Raising a lower bound with T1 and T2 operators, a few at a time: 6 electrons in 5 orbitals of acrylamide with its C3–O bond stretched to 2.00 Å, with one electron removed

Acrylamide (C₃H₅NO, SMILES C=CC(N)=O, with its heavy atoms numbered from the left), with its C3–O bond stretched from 1.21 to 2.00 Å. Bond lengths in Å: C3–N 1.36. We keep 6 electrons in 5 atom-centred combinations of RHF/6-31G orbitals, and freeze the other 32. They are 1 = sp(C3→O), 2 = p(O→C3), 3 = pz(C3), 4 = pz(N), 5 = pz(O).

Let a_p and b_p remove an up and a down electron from orbital p, and E_pq = a_p†a_q + b_p†b_q. Then H = Σ h_pq E_pq + ½ Σ (pq|rs) (E_pq E_rs − δ_qr E_ps) is defined by these rounded integrals, with h_pq = h_qp and (pq|rs) = (qp|rs) = (rs|pq). Any others are set to zero. That can drop small repulsion integrals, apart from their mean field, which we add to h. With that and the rounding, this H is only a model of the active space. Energies are in millihartree.
h11 = −2339, h22 = −2405, h33 = −1972, h44 = −1941, h55 = −2310, h12 = −128, h34 = −110, h35 = −21, h45 = 1
(11|11) = 713, (11|22) = 352, (11|33) = 564, (11|44) = 299, (11|55) = 315, (22|22) = 811, (22|33) = 266, (22|44) = 183, (22|55) = 713, (33|33) = 601, (33|44) = 326, (33|55) = 246, (44|44) = 683, (44|55) = 173, (55|55) = 776
(12|12) = 8, (13|13) = 73, (25|25) = 41, (34|34) = 5
(11|12) = 7, (11|34) = −14, (11|35) = −2, (22|12) = −25, (22|34) = −4, (22|35) = −5, (22|45) = 2, (33|34) = −10, (33|35) = −7, (44|34) = −12, (44|35) = −3, (44|45) = 2, (55|12) = −23, (55|34) = −3, (55|35) = −7, (55|45) = 3
(12|35) = 2, (13|14) = −5, (13|15) = 3, (13|23) = 3, (13|25) = 6

Here we take one electron away, and keep the same orbitals and geometry.

E₀ is the lowest energy of this finite-basis H for N↑ = 3 up and N↓ = 2 down electrons. Write u_p = a_p†a_p and d_p = b_p†b_p for the occupations. ⟨H⟩ is linear in the moments, the expectation values of normal-ordered products, which make up the reduced density matrices (RDMs). As H is real, we can take the state to be real, so that a product and its adjoint have the same moment. Minimizing ⟨H⟩ over all values of the moments that meet a chosen set of necessary conditions is a semidefinite program, and gives a lower bound (the variational 2-RDM method, or bootstrap).

The N-representability conditions that we impose are:
- Sum rules: ⟨(N↑ − 3)X⟩ = ⟨(N↓ − 2)X⟩ = 0, where X is 1, a_p†a_q or b_p†b_q.
- The square O†O has ⟨O†O⟩ ≥ 0 for every real combination O of the operators in a chosen basis, so that their moment matrix ⟨A†B⟩ is positive semidefinite. It has a block for each way of changing N↑ and N↓: a†a (with b†b and 1), a†b, b†a, aa, ba, bb, a†a†, a†b†, b†b†, a, b, a† and b†. Complete blocks give the P (pair), Q (hole pair) and G (particle–hole) conditions.

For a cubic operator O, the three-body terms cancel in the anticommutator {O†, O} = O†O + OO†, which we take as its square. So ⟨{O†, O}⟩ ≥ 0 is one more condition on the same moments (Erdahl). Cubic operators in the basis get blocks of their own, with entries ⟨{A†, B}⟩. The blocks are a†aa (with b†ba), b†bb (with a†ba), a†bb and b†aa, which if complete give the T2 condition, and aaa, baa, bba and bbb, which give T1.

This H is small enough to diagonalize, so we do that first. To make a trial state, we take the main kets of the exact lowest state, and optimize and round their amplitudes. This trial state, which we don't normalize, gives an upper bound. In its kets, pq creates the singlet pair a_p†b_q† + a_q†b_p†, pp creates a_p†b_p†, and a lone p creates a_p†.
ψ = 200|12 44 5⟩ + 173|12 34 5⟩ + 109|11 44 5⟩ + 92|22 44 5⟩ + 84|22 34 5⟩ + 73|11 34 5⟩ + 53|12 33 5⟩ + 36|25 44 1⟩ + 32|25 34 1⟩ + 31|22 33 5⟩ + 26|13 24 5⟩ + 22|11 33 5⟩ − 17|11 55 4⟩ + 13|12 44 3⟩ + 13|22 44 3⟩ − 12|12 55 4⟩ − 11|22 33 4⟩ − 10|12 33 4⟩ + 9|25 33 1⟩ − 8|33 44 5⟩ − 6|12 35 4⟩ + 5|13 25 4⟩ + 5|14 55 2⟩ − 5|22 35 4⟩ − 5|22 55 4⟩ − 4|11 35 4⟩ + 4|11 44 3⟩ − 4|11 55 3⟩ − 4|12 55 3⟩ − 3|11 33 4⟩
Its energy is U ≈ −7985.519, and its correlation energy, counted from the determinant of its most occupied natural orbitals, is 93. The orbitals hold 1.00, 1.00, 0.62, 1.38 and 1.00 electrons. By the gap we mean U minus the lower bound, and by a gain or loss a rise or fall of the lower bound. We also use E₀ to judge our progress and decide when to stop.

We start with every linear and quadratic operator in the basis. The bound is then −7990.86.

At each step we look for single operators or small groups that would rule out the current minimizer, and shortlist them, mainly by cheap estimates that use ψ. We try each candidate by solving again, and keep the one that raises the bound most per operator. Those that we show or work through are picked afterwards: the winner, and a sample that favours large gains and violations. Choices are made before rounding, and ties or very near ties are broken arbitrarily. Gains, losses and computed bounds follow from the rounded gaps, so a very small gain or loss shows as zero. Moments, matrix entries, weights and other diagnostics are each rounded from unrounded values, so they can disagree in the last digits, or show as zero when small. Numbers are computed in floating point unless they are called proved. Proved bounds are rounded outwards, and the windows between them come from the printed numbers, as do percentages. By the minimizer we mean the optimal moments, taken near their analytic centre if they aren't unique.

The dual solution is a certificate: it writes ⟨H⟩ as the bound plus nonnegative terms, such as weighted squares. A term's slack is its value in ψ, so the slacks add up to the gap and show where the bound, or ψ, falls short. In a tight certificate, an operator's square can therefore have a large weight only if the operator nearly annihilates ψ. A certificate's split into squares isn't unique, so squares that we quote in different places can come from different splits.

Step 1. The gap is 5.34. We try 12 candidates, and show 4.
Terms with most slack, taking at most one from each block: the square of b1†b3 + 0.95 a1†a3 − 0.73 a3†a1 − 0.71 b3†b1 + … with weight 22 has 1.0; the square of b1a3 + 0.99 b3a1 − 0.41 b3a2 − 0.4 b1a4 + … with weight 39 has 0.5; the square of a4†b4† + 0.59 a1†b1† + 0.36 a2†b1† + 0.31 a2†b2† + … with weight 128 has 0.25.
The off-diagonal moments that lower the minimizer's energy most, relative to ψ, are ⟨a1†b1†b3a3⟩ = −0.012 (−0.004 in ψ; coefficient 146 in ⟨H⟩, counting every term with this moment), ⟨a1†b3†b1a3⟩ = −0.037 (−0.031 in ψ; coefficient 146 in ⟨H⟩) and ⟨a2†b5†b2a5⟩ = −0.075 (−0.067 in ψ; coefficient 82 in ⟨H⟩).
Gains from some candidates: a5†b2b1 → 0.01; b4b1a1 and b4b3a4 → 0.36; b4b3a4 → 0.11; b5b3a5 and b5b4a5 → 0.03.
A larger group can help where its members can't. So when progress is slow, we may also add many of a block's operators at once, and repeatedly drop those that the certificate needs least. Of the groups along the way that are small enough for one step (never over 14) and keep over 15% of the gain that the pruning starts with, we take the one that gains most per operator. Blocks that are hardly violated or lack fewer than four operators are left out. A dash means that the operators added gain too little to be worth pruning, or that pruning left no such group. In blocks a†aa and b†bb the pruning starts from only 64 of the missing operators.
block | lowest eigenvalue if complete | missing operators | gain from all | group left by pruning | its gain | per operator
a†aa | −0.019 | 175 | 5.03 | u2a1, u4a1, a4†a3a2, u5a1, u5a2, d2a1, b2†b4a3, b2†b4a4, d3a1, b3†b1a3, b4†b3a1, d4a1, b4†b2a3, b4†b1a4 | 0.73 | 0.052
b†bb | −0.019 | 175 | 5.03 | u1b1, a1†b1a2, a2†b2a1, u2b1, a3†b3a1, u3b1, a4†b4a1, a4†b3a2, u4b1, d1b2, d2b1, d4b1, b4†b3b2, d4b2 | 0.52 | 0.037
a†bb | −0.010 | 50 | 1.57 | a1†b4b1, a1†b3b2, a2†b3b2, a2†b4b2, a3†b4b3 | 0.23 | 0.046
b†aa | −0.010 | 50 | 1.85 | b1†a3a1, b1†a4a1, b1†a5a1, b1†a3a2, b1†a5a2, b2†a5a1, b3†a4a3, b3†a5a4, b5†a4a3, b5†a5a4 | 0.60 | 0.060
baa | −0.012 | 50 | 3.98 | b2a2a1, b3a4a1, b4a4a1, b3a3a2, b1a4a3 | 0.60 | 0.12
bba | −0.012 | 50 | 4.04 | b2b1a1, b4b3a1, b3b1a3, b4b1a3, b3b2a3, b4b2a3, b3b1a4, b4b1a4, b3b2a4, b4b3a4, b4b1a5 | 1.32 | 0.12
We keep b4b1a1 and b4b3a4.

Step 2. The gap is 4.98. We try 28 candidates, and show 9.
Slack in each block or other part of the certificate, leaving out any that rounds to zero: a†a 2.7, a†b 0.5, b†a 0.1, ba 0.9, bb 0.1, a†a† 0.1, a†b† 0.4, bba 0.2.
(a) The minimizer has ⟨u4d4⟩ = 0.398 (0.414 in ψ) and ⟨u5d4⟩ = 0.643 (0.659 in ψ). For A = b4b3a4, B = b5b4a5 and C = b4b1a1,
⟨{A†, A}⟩ = 1 − ⟨u4⟩ − ⟨d3⟩ − ⟨d4⟩ + ⟨u4d3⟩ + ⟨u4d4⟩ + ⟨d3d4⟩ = 0.0008
⟨{A†, B}⟩ = −⟨a4†b3†b5a5⟩ = 0.0017, ⟨{B†, B}⟩ = 1 − ⟨u5⟩ − ⟨d4⟩ − ⟨d5⟩ + ⟨u5d4⟩ + ⟨u5d5⟩ + ⟨d4d5⟩ = 0.0019
⟨{A†, C}⟩ = ⟨a1†b1†b3a4⟩ = 0.0101, ⟨{B†, C}⟩ = −⟨a1†b1†b5a5⟩ = 0.000, ⟨{C†, C}⟩ = 1 − ⟨u1⟩ − ⟨d1⟩ − ⟨d4⟩ + ⟨u1d1⟩ + ⟨u1d4⟩ + ⟨d1d4⟩ = 0.13
So O = A − 0.6B − 0.1C has ⟨{O†, O}⟩ = −0.0013, against 0.0013 in ψ.
Adding b5b4a5 gains 0.08.
(b) The minimizer has ⟨u4d4⟩ = 0.398 (0.414 in ψ). For A = b4a4a3 and B = b4a5a3,
⟨{A†, A}⟩ = 1 − ⟨u3⟩ − ⟨u4⟩ − ⟨d4⟩ + ⟨u3u4⟩ + ⟨u3d4⟩ + ⟨u4d4⟩ = 0.0013
⟨{A†, B}⟩ = −⟨a4†a5⟩ + ⟨u3a4†a5⟩ + ⟨d4a4†a5⟩ = −0.028, ⟨{B†, B}⟩ = 1 − ⟨u3⟩ − ⟨u5⟩ − ⟨d4⟩ + ⟨u3u5⟩ + ⟨u3d4⟩ + ⟨u5d4⟩ = 0.26
So O = A + 0.1B has ⟨{O†, O}⟩ = −0.0017, against 0.00050 in ψ.
Adding b4a4a3 and b4a5a3 gains 0.15, though neither helps alone.
(c) The minimizer has ⟨u4d4⟩ = 0.398 (0.414 in ψ). For A = b4b3a4, B = b4b1a1 and C = b3b1a2,
⟨{A†, A}⟩ = 1 − ⟨u4⟩ − ⟨d3⟩ − ⟨d4⟩ + ⟨u4d3⟩ + ⟨u4d4⟩ + ⟨d3d4⟩ = 0.00080
⟨{A†, B}⟩ = ⟨a1†b1†b3a4⟩ = 0.0101, ⟨{B†, B}⟩ = 1 − ⟨u1⟩ − ⟨d1⟩ − ⟨d4⟩ + ⟨u1d1⟩ + ⟨u1d4⟩ + ⟨d1d4⟩ = 0.127
⟨{A†, C}⟩ = −⟨a2†b1†b4a4⟩ = 0.0103, ⟨{B†, C}⟩ = ⟨a1†b4†b3a2⟩ = 0.204, ⟨{C†, C}⟩ = 1 − ⟨u2⟩ − ⟨d1⟩ − ⟨d3⟩ + ⟨u2d1⟩ + ⟨u2d3⟩ + ⟨d1d3⟩ = 0.386
So O = A − 0.23B + 0.1C has ⟨{O†, O}⟩ = −0.00059, against 0.00085 in ψ.
Adding b3b1a2 gains 0.09.
Gains from other candidates: a5†b2b1 → 0.00; b4b2a2 → 0.02; b4b3a3 → 0.16; b5b3a3 → 0.15; b5b4a3 → 0.12; b5b3a4 → 0.13.
We keep b4b3a3, which takes three electrons from pz(C3) and pz(N).

In tables, O combines the new operators, and perhaps some already in the basis, so that its square has a negative average at the minimizer.

Step 3. The gap is 4.82. We try 26 candidates, and show 7.
The minimizer has ⟨u4d4⟩ = 0.400 (0.414 in ψ). For A = b4b3a4, B = b5b4a4 and C = b4b1a1,
⟨{A†, A}⟩ = 1 − ⟨u4⟩ − ⟨d3⟩ − ⟨d4⟩ + ⟨u4d3⟩ + ⟨u4d4⟩ + ⟨d3d4⟩ = 0.00102
⟨{A†, B}⟩ = ⟨b3†b5⟩ − ⟨u4b3†b5⟩ − ⟨d4b3†b5⟩ = 0.0040, ⟨{B†, B}⟩ = 1 − ⟨u4⟩ − ⟨d4⟩ − ⟨d5⟩ + ⟨u4d4⟩ + ⟨u4d5⟩ + ⟨d4d5⟩ = 0.030
⟨{A†, C}⟩ = ⟨a1†b1†b3a4⟩ = 0.0102, ⟨{B†, C}⟩ = −⟨a1†b1†b5a4⟩ = −0.004, ⟨{C†, C}⟩ = 1 − ⟨u1⟩ − ⟨d1⟩ − ⟨d4⟩ + ⟨u1d1⟩ + ⟨u1d4⟩ + ⟨d1d4⟩ = 0.127
So O = A − 0.1B − 0.08C has ⟨{O†, O}⟩ = −0.00036, against 0.00077 in ψ.
Adding b5b4a4 gains 0.04.
Other candidates:
add | O | ⟨{O†, O}⟩ | in ψ | gain
a3†b2a1, a3†b1a2, a4†b2a2, b3†b2b1 | a3†b2a1 + 0.9 b3†b2b1 − 0.6 a3†b1a2 + 0.4 a4†b2a2 | −0.016 | 0.0040 | 0.26
b3a2a1, b2a3a1, b1a4a1, b1a3a2 | b3a2a1 − b1a3a2 + 0.6 b2a3a1 + 0.4 b1a4a1 | −0.021 | 0.0042 | 0.46
b3b2a1, b3b1a2, b3b2a2, b2b1a3 | b3b2a1 − 0.8 b3b1a2 − 0.7 b2b1a3 + 0.4 b3b2a2 | −0.010 | 0.0089 | 0.58
b4b2a2 | b4b3a4 − 0.4 b4b2a2 + 0.23 b4b1a1 | −0.0012 | 0.0020 | 0.08
b5b3a3 | b4b3a4 − 0.1 b4b1a1 − 0.04 b5b3a3 | −0.00025 | 0.0011 | 0.03
b5b4a5 | b4b3a4 − 0.5 b5b4a5 − 0.1 b4b1a1 | −0.00067 | 0.0012 | 0.02
We keep b3b2a1, b3b1a2, b3b2a2 and b2b1a3. To see why b3b2a1 and b3b1a2 go together, note that (b3b2a1)†|12 44 5⟩ = (b3b1a2)†|12 44 5⟩. So this ket of ψ is annihilated by the adjoint of b3b2a1 − b3b1a2. Its square averages to 0.020 in ψ, against 0.37 for b3b2a1 alone. The new certificate has b3b1a2 in the square of b3b2a1 − 0.74 b3b1a2 − 0.66 b4b3a4 + 0.43 b3b2a2 + …, with weight 50, and its cross terms with b3b1a2 supply −31 of the coefficient −50 of ⟨u2b1†b2⟩ in ⟨H⟩.

Step 4. The gap is 4.24. We try 24 candidates, and show 9.
(a) The minimizer has ⟨u4d4⟩ = 0.402 (0.414 in ψ) and ⟨a2†b2†b3a4⟩ = 0.011 (0.003 in ψ; coefficient 0 in ⟨H⟩). For A = b4b3a4, B = b4b2a2 and C = b4b1a1,
⟨{A†, A}⟩ = 1 − ⟨u4⟩ − ⟨d3⟩ − ⟨d4⟩ + ⟨u4d3⟩ + ⟨u4d4⟩ + ⟨d3d4⟩ = 0.0008
⟨{A†, B}⟩ = ⟨a2†b2†b3a4⟩ = 0.0109, ⟨{B†, B}⟩ = 1 − ⟨u2⟩ − ⟨d2⟩ − ⟨d4⟩ + ⟨u2d2⟩ + ⟨u2d4⟩ + ⟨d2d4⟩ = 0.099
⟨{A†, C}⟩ = ⟨a1†b1†b3a4⟩ = 0.0074, ⟨{B†, C}⟩ = ⟨a1†b1†b2a2⟩ = 0.108, ⟨{C†, C}⟩ = 1 − ⟨u1⟩ − ⟨d1⟩ − ⟨d4⟩ + ⟨u1d1⟩ + ⟨u1d4⟩ + ⟨d1d4⟩ = 0.129
So O = A − 0.4B + 0.3C has ⟨{O†, O}⟩ = −0.0020, against 0.00068 in ψ.
Adding b4b2a2 gains 0.11.
(b) The minimizer has ⟨u4d4⟩ = 0.402 (0.414 in ψ) and ⟨d3⟩ = 0.328 (0.324 in ψ). For A = b4b3a4, B = b5b4a5 and C = b4b1a1,
⟨{A†, A}⟩ = 1 − ⟨u4⟩ − ⟨d3⟩ − ⟨d4⟩ + ⟨u4d3⟩ + ⟨u4d4⟩ + ⟨d3d4⟩ = 0.00083
⟨{A†, B}⟩ = −⟨a4†b3†b5a5⟩ = 0.00129, ⟨{B†, B}⟩ = 1 − ⟨u5⟩ − ⟨d4⟩ − ⟨d5⟩ + ⟨u5d4⟩ + ⟨u5d5⟩ + ⟨d4d5⟩ = 0.00341
⟨{A†, C}⟩ = ⟨a1†b1†b3a4⟩ = 0.00742, ⟨{B†, C}⟩ = −⟨a1†b1†b5a5⟩ = −0.0003, ⟨{C†, C}⟩ = 1 − ⟨u1⟩ − ⟨d1⟩ − ⟨d4⟩ + ⟨u1d1⟩ + ⟨u1d4⟩ + ⟨d1d4⟩ = 0.129
So O = A − 0.4B − 0.06C has ⟨{O†, O}⟩ = −0.00010, against 0.00056 in ψ.
Adding b5b4a5 gains 0.01.
(c) The minimizer has ⟨u4d4⟩ = 0.402 (0.414 in ψ). For A = b4a4a3 and B = b4a5a3,
⟨{A†, A}⟩ = 1 − ⟨u3⟩ − ⟨u4⟩ − ⟨d4⟩ + ⟨u3u4⟩ + ⟨u3d4⟩ + ⟨u4d4⟩ = 0.0014
⟨{A†, B}⟩ = −⟨a4†a5⟩ + ⟨u3a4†a5⟩ + ⟨d4a4†a5⟩ = −0.0269, ⟨{B†, B}⟩ = 1 − ⟨u3⟩ − ⟨u5⟩ − ⟨d4⟩ + ⟨u3u5⟩ + ⟨u3d4⟩ + ⟨u5d4⟩ = 0.25
So O = A + 0.1B has ⟨{O†, O}⟩ = −0.0015, against 0.00050 in ψ.
Adding b4a4a3 and b4a5a3 gains 0.09, though neither helps alone.
Gains from other candidates: b3b1a1, b4b1a2 and b2b1a4 → 0.47; b4b1a2 → 0.14; b2b1a4 → 0.15; b5b3a4 → 0.01; b5b4a4 → 0.02; b5b3a5 → 0.02.
We keep b3b1a1, b4b1a2 and b2b1a4.

Step 5. The gap is 3.77. We try 22 candidates, and show 7.
Terms with most slack: the square of u3 + 0.98 d3 + 0.97 d1 − 2.63 + … with weight 322 has 0.7; the square of b1a3 + 0.86 b3a1 − 0.5 b3a2 + 0.46 b5a2 + … with weight 37 has 0.39.
Off the diagonal, the energy is lowered most by ⟨a1†b1†b3a3⟩ = −0.008 (−0.004 in ψ; coefficient 146 in ⟨H⟩), ⟨a3†a5⟩ = 0.064 (0.052 in ψ; coefficient −42 in ⟨H⟩), ⟨a2†b5†b2a5⟩ = −0.073 (−0.067 in ψ; coefficient 82 in ⟨H⟩) and ⟨b3†b5⟩ = 0.043 (0.033 in ψ; coefficient −42 in ⟨H⟩).
Gains from some candidates: b3a2a1, b1a3a1, b1a4a1 and b1a3a2 → 0.49; b4a4a3 and b4a5a3 → 0.11; b5b1a1 → 0.01; b4b2a1 → 0.09; b4b2a2 → 0.12; b5b3a5 → 0.02; b5b4a5 → 0.02.
We again add many operators at once and prune them. In blocks a†aa and b†bb the pruning starts from only 64 of the missing operators.
block | lowest eigenvalue if complete | missing operators | gain from all | group left by pruning | its gain | per operator
a†aa | −0.015 | 175 | 3.46 | u3a1, a3†a4a1, a4†a3a2, d3a1, b3†b1a3, b3†b2a3, b3†b1a4, b3†b2a4, b3†b1a5, b4†b3a1, b4†b3a2, d4a2, b4†b1a3, b4†b1a4 | 0.48 | 0.034
b†bb | −0.018 | 175 | 3.46 | u1b1, u2b1, a3†b3a1, u3b1, a4†b4a1, a4†b3a2, a4†b4a2, u4b1, d2b1, d3b1, b4†b3b2, d4b2 | 0.57 | 0.048
a†bb | −0.0079 | 50 | 1.08 | a1†b5b2, a2†b5b2, a3†b3b1, a3†b4b1, a3†b3b2, a3†b5b3, a3†b5b4, a4†b3b1, a4†b4b2, a4†b5b3, a5†b3b2, a5†b5b3 | 0.35 | 0.029
b†aa | −0.010 | 50 | 1.35 | b1†a2a1, b1†a4a3, b2†a2a1, b2†a4a3, b2†a5a4, b3†a4a1, b3†a3a2, b4†a3a1, b4†a4a1, b4†a4a2, b5†a5a1 | 0.51 | 0.046
baa | −0.013 | 50 | 2.71 | b1a2a1, b2a2a1, b3a3a1, b4a3a1, b3a4a1, b4a4a1, b5a5a1, b3a3a2, b5a3a2, b5a5a2, b1a4a3 | 1.02 | 0.093
bba | −0.011 | 40 | 2.47 | b2b1a1, b4b3a1, b5b3a1, b3b1a3, b4b1a3, b5b1a3, b3b2a3, b4b2a3, b3b1a4, b4b1a4, b4b2a4, b4b1a5 | 1.17 | 0.10
We keep b3a2a1, b1a3a1, b1a4a1 and b1a3a2.

Step 6. The gap is 3.28. We try 48 candidates, and show 5.
Slack by part: a†a 1.59, a†b 0.33, b†a 0.03, ba 0.39, bb 0.10, a†a† 0.10, a†b† 0.32, baa 0.26, bba 0.16.
Gains from some candidates: b4b2a2 → 0.06; b4a2a1 → 0.06; b2a5a2 → 0.02; b5b2a1, b4b2a2 and b5b2a2 → 0.16; b5b3a5 → 0.00.
We again add many operators at once and prune them. In blocks a†aa and b†bb the pruning starts from only 64 of the missing operators.
block | lowest eigenvalue if complete | missing operators | gain from all | group left by pruning | its gain | per operator
a†aa | −0.012 | 175 | 2.97 | a1†a4a3, a2†a5a4, b1†b3a4, b3†b2a4 | 0.08 | 0.020
b†bb | −0.014 | 175 | 2.97 | – | – | –
a†bb | −0.0069 | 50 | 0.72 | a1†b5b2, a2†b5b2, a3†b5b3, a3†b5b4, a4†b5b3, a5†b5b3 | 0.14 | 0.023
b†aa | −0.0070 | 50 | 0.88 | b1†a4a1, b1†a4a2, b1†a4a3, b2†a4a1, b2†a4a3, b2†a5a4, b5†a4a3, b5†a5a4 | 0.16 | 0.020
baa | −0.010 | 46 | 2.22 | b1a2a1, b2a2a1, b3a3a1, b3a4a1, b4a4a1, b5a5a1, b3a3a2, b5a3a2, b3a4a2, b4a4a2, b5a5a2, b1a4a3, b4a4a3, b3a5a3 | 0.63 | 0.045
bba | −0.0093 | 40 | 1.98 | b2b1a1, b4b3a1, b5b3a1, b5b3a2, b5b4a2, b3b1a3, b4b1a3, b5b1a3, b3b2a3, b4b2a3, b3b1a4, b4b1a4, b4b2a4, b4b1a5 | 0.90 | 0.064
We keep b4b2a2, which takes three electrons from p(O→C3) and pz(N).

Step 7. The gap is 3.22. We try 31 candidates, and show 10.
(a) The minimizer has ⟨u2d1⟩ = 0.447 (0.451 in ψ). For A = b2b1a2,
⟨{A†, A}⟩ = 1 − ⟨u2⟩ − ⟨d1⟩ − ⟨d2⟩ + ⟨u2d1⟩ + ⟨u2d2⟩ + ⟨d1d2⟩ = −0.0008
So O = A has ⟨{O†, O}⟩ = −0.00080, against 0.00030 in ψ.
Adding b2b1a2 gains 0.02.
(b) The minimizer has ⟨d5⟩ = 0.030 (0.019 in ψ). For A = b5b3a5 and B = b5b3a4,
⟨{A†, A}⟩ = 1 − ⟨u5⟩ − ⟨d3⟩ − ⟨d5⟩ + ⟨u5d3⟩ + ⟨u5d5⟩ + ⟨d3d5⟩ = 0.0018
⟨{A†, B}⟩ = −⟨a4†a5⟩ + ⟨d3a4†a5⟩ + ⟨d5a4†a5⟩ = 0.0275, ⟨{B†, B}⟩ = 1 − ⟨u4⟩ − ⟨d3⟩ − ⟨d5⟩ + ⟨u4d3⟩ + ⟨u4d5⟩ + ⟨d3d5⟩ = 0.25
So O = A − 0.1B has ⟨{O†, O}⟩ = −0.0012, against 0.00020 in ψ.
Adding b5b3a4 and b5b3a5 gains 0.06, and separately they gain 0.01 and 0.02.
(c) The minimizer has ⟨u4d4⟩ = 0.404 (0.414 in ψ) and ⟨a1†b2†b3a4⟩ = 0.010 (0.005 in ψ; coefficient 0 in ⟨H⟩). For A = b4b3a4, B = b4b1a2, C = b4b2a1 and D = b4b2a2,
⟨{A†, A}⟩ = 1 − ⟨u4⟩ − ⟨d3⟩ − ⟨d4⟩ + ⟨u4d3⟩ + ⟨u4d4⟩ + ⟨d3d4⟩ = 0.0013
⟨{A†, B}⟩ = ⟨a2†b1†b3a4⟩ = 0.00931, ⟨{B†, B}⟩ = 1 − ⟨u2⟩ − ⟨d1⟩ − ⟨d4⟩ + ⟨u2d1⟩ + ⟨u2d4⟩ + ⟨d1d4⟩ = 0.3623
⟨{A†, C}⟩ = ⟨a1†b2†b3a4⟩ = 0.01019, ⟨{B†, C}⟩ = ⟨a1†b2†b1a2⟩ = 0.3646, ⟨{C†, C}⟩ = 1 − ⟨u1⟩ − ⟨d2⟩ − ⟨d4⟩ + ⟨u1d2⟩ + ⟨u1d4⟩ + ⟨d2d4⟩ = 0.3877
⟨{A†, D}⟩ = ⟨a2†b2†b3a4⟩ = 0.0064, ⟨{B†, D}⟩ = −⟨b1†b2⟩ + ⟨u2b1†b2⟩ + ⟨d4b1†b2⟩ = 0.0894, ⟨{C†, D}⟩ = −⟨a1†a2⟩ + ⟨d2a1†a2⟩ + ⟨d4a1†a2⟩ = 0.0519, ⟨{D†, D}⟩ = 1 − ⟨u2⟩ − ⟨d2⟩ − ⟨d4⟩ + ⟨u2d2⟩ + ⟨u2d4⟩ + ⟨d2d4⟩ = 0.102
So O = A + 0.65B − 0.6C − 0.3D has ⟨{O†, O}⟩ = −0.0014, against 0.00067 in ψ.
Adding b4b2a1 gains 0.10.
Gains from other candidates: b4a2a1 → 0.05; b2a3a2 → 0.01; b1a5a2 → 0.02; b5b2a1 → 0.04; b5b3a3 → 0.01; b2b1a5 → 0.03; b4b3a5 → 0.02.
We keep b4b2a1, which takes three electrons from sp(C3→O), p(O→C3) and pz(N). Note that b4b1a2|12 44 5⟩ = b4b2a1|12 44 5⟩. So this ket of ψ is annihilated by b4b1a2 − b4b2a1. Its square averages to 0.020 in ψ, against 0.37 for b4b1a2 alone. The new certificate has b4b2a1 in the square of b4b1a2 − 0.73 b4b2a1 − 0.59 b3b1a1 − 0.48 b4b2a2 + …, with weight 29.

Step 8. The gap is 3.12. We try 48 candidates, and show 5.
Gains from some candidates: b4a2a1 → 0.05; b1a4a2 → 0.02; b4a4a3 → 0.01; b5b4a3, b5b4a4 and b4b3a5 → 0.09; b4b3a5 → 0.02.
We again add many operators at once and prune them. In blocks a†aa and b†bb the pruning starts from only 64 of the missing operators.
block | lowest eigenvalue if complete | missing operators | gain from all | group left by pruning | its gain | per operator
a†aa | −0.011 | 175 | 2.81 | a1†a4a3, a2†a5a4, b1†b3a4, b2†b4a4 | 0.09 | 0.023
b†bb | −0.013 | 175 | 2.81 | u1b1, u1b2, u2b1, u2b2, a3†b3a1, u3b1, u3b2, a3†b1a5, a4†b4a2, u4b1, u4b2, a5†b5a2, d1b2, d2b1 | 0.10 | 0.007
a†bb | −0.0060 | 50 | 0.68 | a1†b4b2, a1†b5b2, a2†b4b1, a2†b5b2, a3†b5b3, a3†b5b4, a4†b5b3, a5†b5b3 | 0.13 | 0.016
b†aa | −0.0063 | 50 | 0.81 | b1†a4a1, b1†a3a2, b1†a4a2, b1†a5a2, b2†a4a1, b2†a5a1, b3†a4a3, b3†a5a3, b3†a5a4, b4†a5a3, b5†a4a3, b5†a5a4 | 0.23 | 0.019
baa | −0.0089 | 46 | 2.06 | b2a2a1, b3a3a1, b4a3a1, b5a3a1, b3a4a1, b4a4a1, b5a5a1, b3a3a2, b5a3a2, b4a4a2, b5a5a2, b1a4a3, b1a5a4 | 0.84 | 0.065
bba | −0.0095 | 38 | 1.82 | b2b1a1, b4b3a1, b5b3a1, b5b3a2, b5b4a2, b3b1a3, b4b1a3, b5b1a3, b3b2a3, b4b2a3, b3b1a4, b4b1a4, b4b2a4, b4b1a5 | 0.87 | 0.062
We keep b2a2a1, b3a3a1, b4a3a1, b5a3a1, b3a4a1, b4a4a1, b5a5a1, b3a3a2, b5a3a2, b4a4a2, b5a5a2, b1a4a3 and b1a5a4.

With 29 operators added, the bound is −7987.801 and the gap is 2.282. We stop here to keep the program small.

Gains from completing one block: a†aa → 1.974; b†bb → 1.978; a†bb → 0.329; b†aa → 0.296; aaa → 0.000; baa → 1.227; bba → 1.083; bbb → 0.000.
Completing every cubic block would leave a gap of 0.226.

To see which of the first 7 choices still matter, we take each out of the final basis in turn:
operators | gain when added | loss if removed now
b4b1a1, b4b3a4 | 0.36 | 1.25
b4b3a3 | 0.16 | 0.283
b3b2a1, b3b1a2, b3b2a2, b2b1a3 | 0.58 | 0.635
b3b1a1, b4b1a2, b2b1a4 | 0.47 | 0.322
b3a2a1, b1a3a1, b1a4a1, b1a3a2 | 0.49 | 0.000
b4b2a2 | 0.06 | 0.108
b4b2a1 | 0.10 | 0.112

The sum-of-squares certificate for the conditions that we chose, rounded to rational numbers and verified in exact arithmetic, proves E₀ ≥ −7987.802. These are some of its main squares:
weight | operator | slack
367 | d1 + 0.97 u1 + 0.8 d3 − 2.22 + … | 0.54
141 | b1a4a3 + 0.44 b5a5a1 + 0.4 b3a4a1 − 0.25 b5a5a2 + … | 0.08
57 | b4a4a1 − 0.84 b3a3a1 − 0.61 b3a4a1 + 0.59 b5a5a1 + … | 0.06
31 | b4b1a2 − 0.69 b4b2a1 − 0.49 b3b1a2 − 0.39 b3b1a1 + … | 0.02
30 | b4b1a1 − 0.94 b3b2a1 + 0.74 b2b1a3 − 0.45 b3b1a1 + … | 0.08
14 | b3a4a1 − 0.8 b4a3a1 + 0.54 b5a5a1 − 0.21 b5a5a2 + … | 0.02
Note that (b3a4a1)†|12 34 5⟩ = −(b3a3a1)†|12 44 5⟩ and (b3a4a1)†|13 24 5⟩ = (b3a3a1)†|12 44 5⟩. In ψ, |12 34 5⟩, |13 24 5⟩ and |12 44 5⟩ have amplitudes 173, 26 and 200, so they cancel in the adjoint of b3a4a1 + 0.73 b3a3a1. Its square averages to 0.16 in ψ, against 0.24 for b3a4a1 alone.
Note that (b4b1a1)†|22 34 5⟩ = (b3b2a1)†|12 44 5⟩. These kets have amplitudes 84 and 200 in ψ, so they cancel in the adjoint of b4b1a1 − 0.42 b3b2a1. Its square averages to 0.034 in ψ, against 0.12 for b4b1a1 alone.
Note that (b3a4a1)†|12 34 5⟩ = (b4a3a1)†|12 34 5⟩ and (b3a4a1)†|13 24 5⟩ = −(b4a3a1)†|12 34 5⟩. In ψ, |12 34 5⟩ and |13 24 5⟩ have amplitudes 173 and 26, so they cancel in the adjoint of b3a4a1 − 0.85 b4a3a1. Its square averages to 0.0039 in ψ, against 0.24 for b3a4a1 alone.

With the trial state, we have proved −7987.802 ≤ E₀ ≤ −7985.518, a window of 2.284, or 2.5% of ψ's correlation energy. Our earlier diagonalization gave E₀ ≈ −7985.630, so the lower bound is off by 2.172 and the upper by 0.112.